Free energy of the Ising antiferromagnet in a field on the bilayer Lieb lattice

The infinite bilayer Lieb lattice has sites A to F in each cell (x,y). The bonds are A–B, A–C, A–C(−1,0), A–E, A–E(0,−1), B–D, B–D(−1,0), B–F, B–F(0,−1), C–D, E–F and their translates, where a bare letter means cell 0. Each site has a spin + or −, and δᵢⱼ is 1 for equal spins and 0 otherwise, while uᵢ is 1 for + and 0 for −. The Boltzmann weight has a factor (1/2)^δᵢⱼ for each bond and (3/2)^uᵢ for each site. Up to a shift of the energy's zero, that is H = −ΣJσᵢσⱼ − hΣσᵢ with βJ = −0.347 and βh = 0.203. Z sums these weights on a box of N sites with free boundaries. Bound p = lim (ln Z)/N, which is −βf per site.

Bounds are rounded outwards (lower ones down, upper ones up). Gaps and percentages come from the printed numbers.

Give the states +, − independent probabilities (1/10, 9/10) on A; (12/13, 1/13) on B; (7/8, 1/8) on C and E; (2/9, 7/9) on D and F. By Gibbs–Bogoliubov, p is at least any state's entropy plus its mean log weight, here 0.4015 + 0.4341 ln(1/2) + 0.5363 ln(3/2), so p ≥ 0.3180.

Order the sites by y, then x, then letter, and write the weight as a product of one factor W per site, which depends on that site and on a few earlier ones, its shield. Summing over the last site turns its W into a number R(shield), and so on backwards, so each site multiplies Z by between min R and max R. Moving a positive factor from some sites in one W to their translates in another leaves p unchanged, and can make R more even. Each site is numbered 0, and its shield 1, 2, … is the first k of its list, but always includes those before the semicolon, with which it interacts.
A: C(−1,0), E(0,−1); D(−1,0), F(0,−1), E(1,−1), F(1,−1), E(−1,0), E(2,−1), F(−1,0)
B: A, D(−1,0), F(0,−1); F(1,−1), E(1,−1), F(−1,0), F(2,−1), E(−1,0), E(2,−1)
C: A; E(1,−1), B, F(1,−1), E(2,−1), F(2,−1), E(3,−1), F(3,−1), E(−1,0)
D: C, B; F(1,−1), E(1,−1), F(2,−1), E(2,−1), F(3,−1), E(3,−1), A
E: A; B, E(−1,0), F(−1,0), E(−2,0), C, E(1,−1), F(−2,0), D
F: E, B; F(−1,0), E(−1,0), F(−2,0), D, F(1,−1), E(−2,0), C

With nothing moved, only the sites that interact with site 0 matter.
A: W = (1/2)^(δ₀₁ + δ₀₂) · (3/2)^u₀, so R(++) = 3/8 + 1 = 11/8, R(+−) = R(−+) = 3/4 + 1/2 = 5/4, R(−−) = 3/2 + 1/4 = 7/4.
B: W = (1/2)^(δ₀₁ + δ₀₂ + δ₀₃) · (3/2)^u₀, so R(+++) = 3/16 + 1 = 19/16, R(++−) = R(+−+) = R(−++) = 3/8 + 1/2 = 7/8, R(+−−) = R(−+−) = R(−−+) = 3/4 + 1/4 = 1, R(−−−) = 3/2 + 1/8 = 13/8.
C: W = (1/2)^δ₀₁ · (3/2)^u₀, so R(+) = 3/4 + 1 = 7/4, R(−) = 3/2 + 1/2 = 2.
D: W = (1/2)^(δ₀₁ + δ₀₂) · (3/2)^u₀, so R(++) = 3/8 + 1 = 11/8, R(+−) = R(−+) = 3/4 + 1/2 = 5/4, R(−−) = 3/2 + 1/4 = 7/4.
E: W = (1/2)^δ₀₁ · (3/2)^u₀, so R(+) = 3/4 + 1 = 7/4, R(−) = 3/2 + 1/2 = 2.
F: W = (1/2)^(δ₀₁ + δ₀₂) · (3/2)^u₀, so R(++) = 3/8 + 1 = 11/8, R(+−) = R(−+) = 3/4 + 1/2 = 5/4, R(−−) = 3/2 + 1/4 = 7/4.
Hence 5/4 × 7/8 × 7/4 × 5/4 × 7/4 × 5/4 ≤ e^(6p) ≤ 7/4 × 13/8 × 2 × 7/4 × 2 × 7/4, and 0.275 ≤ p ≤ 0.592.

At k = 1, move factors from 1 of B to 0 of A; 1 of C to 0 of A; 2 of D to 0 of B; 1 of D to 0 of C; 1 of E to 0 of A; 2 of F to 0 of B and 1 of F to 0 of E.
A: W = (1/2)^(δ₀₁ + δ₀₂) · (3/2)^u₀ · (7/8)^u₀ · (9/10)^(2u₀), so R(++) = 0.266 + 1 = 1.266, R(+−) = R(−+) = 0.532 + 0.500 = 1.032, R(−−) = 1.063 + 0.250 = 1.313.
B: W = (1/2)^(δ₀₁ + δ₀₂ + δ₀₃) · (3/2)^u₀ · (8/7)^(−2u₀ + u₁), so R(+++) = 21/128 + 8/7 = 1171/896, R(++−) = R(+−+) = 21/64 + 4/7 = 403/448, R(+−−) = 21/32 + 2/7 = 211/224, R(−++) = 147/512 + 1/2 = 403/512, R(−+−) = R(−−+) = 147/256 + 1/4 = 211/256, R(−−−) = 147/128 + 1/8 = 163/128.
C: W = (1/2)^δ₀₁ · (3/2)^u₀ · (10/9)^u₁ · (7/8)^u₀, so R(+) = 35/48 + 10/9 = 265/144, R(−) = 21/16 + 1/2 = 29/16.
D: W = (1/2)^(δ₀₁ + δ₀₂) · (3/2)^u₀ · (8/7)^(u₁ + u₂), so R(++) = 24/49 + 64/49 = 88/49, R(+−) = R(−+) = 6/7 + 4/7 = 10/7, R(−−) = 3/2 + 1/4 = 7/4.
E: W = (1/2)^δ₀₁ · (3/2)^u₀ · (10/9)^u₁ · (7/8)^u₀, so R(+) = 35/48 + 10/9 = 265/144, R(−) = 21/16 + 1/2 = 29/16.
F: W = (1/2)^(δ₀₁ + δ₀₂) · (3/2)^u₀ · (8/7)^(u₁ + u₂), so R(++) = 24/49 + 64/49 = 88/49, R(+−) = R(−+) = 6/7 + 4/7 = 10/7, R(−−) = 3/2 + 1/4 = 7/4.
Hence, rounding outwards, 1.031 × 403/512 × 29/16 × 10/7 × 29/16 × 10/7 ≤ e^(6p) ≤ 1.314 × 1171/896 × 265/144 × 88/49 × 265/144 × 88/49, and 0.282 ≤ p ≤ 0.489.

Next, arbitrary moved factors are optimized for each side separately, the lower one by a local search. The upper bound is then the Markov entropy decomposition, which replaces the entropy per site by that of a site given its shield. Gaps are relative to Δ = p − 0.2605, the gain over uniformly random states, which is 0.126 at the midpoint of the best bounds.
k | shield states | p ≥ | p ≤ | gap/Δ | time
1 | 24 | 0.343 | 0.475 | 105% | 0.2 s
2 | 28 | 0.347 | 0.450 | 82% | 0.2 s
3 | 48 | 0.358 | 0.420 | 49% | 0.2 s
4 | 96 | 0.372 | 0.399 | 21% | 0.3 s
5 | 192 | 0.377 | 0.396 | 15% | 0.5 s
6 | 384 | 0.3818 | 0.3909 | 7.2% | 0.6 s
7 | 768 | 0.3825 | 0.3901 | 6.0% | 2 s
8 | 1,536 | 0.3834 | 0.3892 | 4.6% | 4 s
9 | 3,072 | 0.3843 | 0.3882 | 3.1% | 20 s

The Bethe approximation, 0.3764, lies 6.3% of Δ below the best lower bound. At k = 6, the upper bound is 0.592 with nothing moved, 0.4743 with one-site factors, 0.3937 with pairs, 0.3914 with triples and 0.3909 with four-site factors, as with all factors.

The local distribution that attains the k = 9 upper bound has, uncertified, ⟨δᵢⱼ⟩ = 0.297 and ⟨uᵢ⟩ = 0.536, against 0.237 and 0.536 in the product state. With the weight (3/2)^(uᵢ) changed to w^(uᵢ), w = 5/4 gives p ≤ 0.2919 and w = 9/5 gives p ≤ 0.4874. As p is convex in ln w, with slope ⟨uᵢ⟩, chords to p ≥ 0.3843 prove 0.506 ≤ ⟨uᵢ⟩ ≤ 0.566, averaged over sites.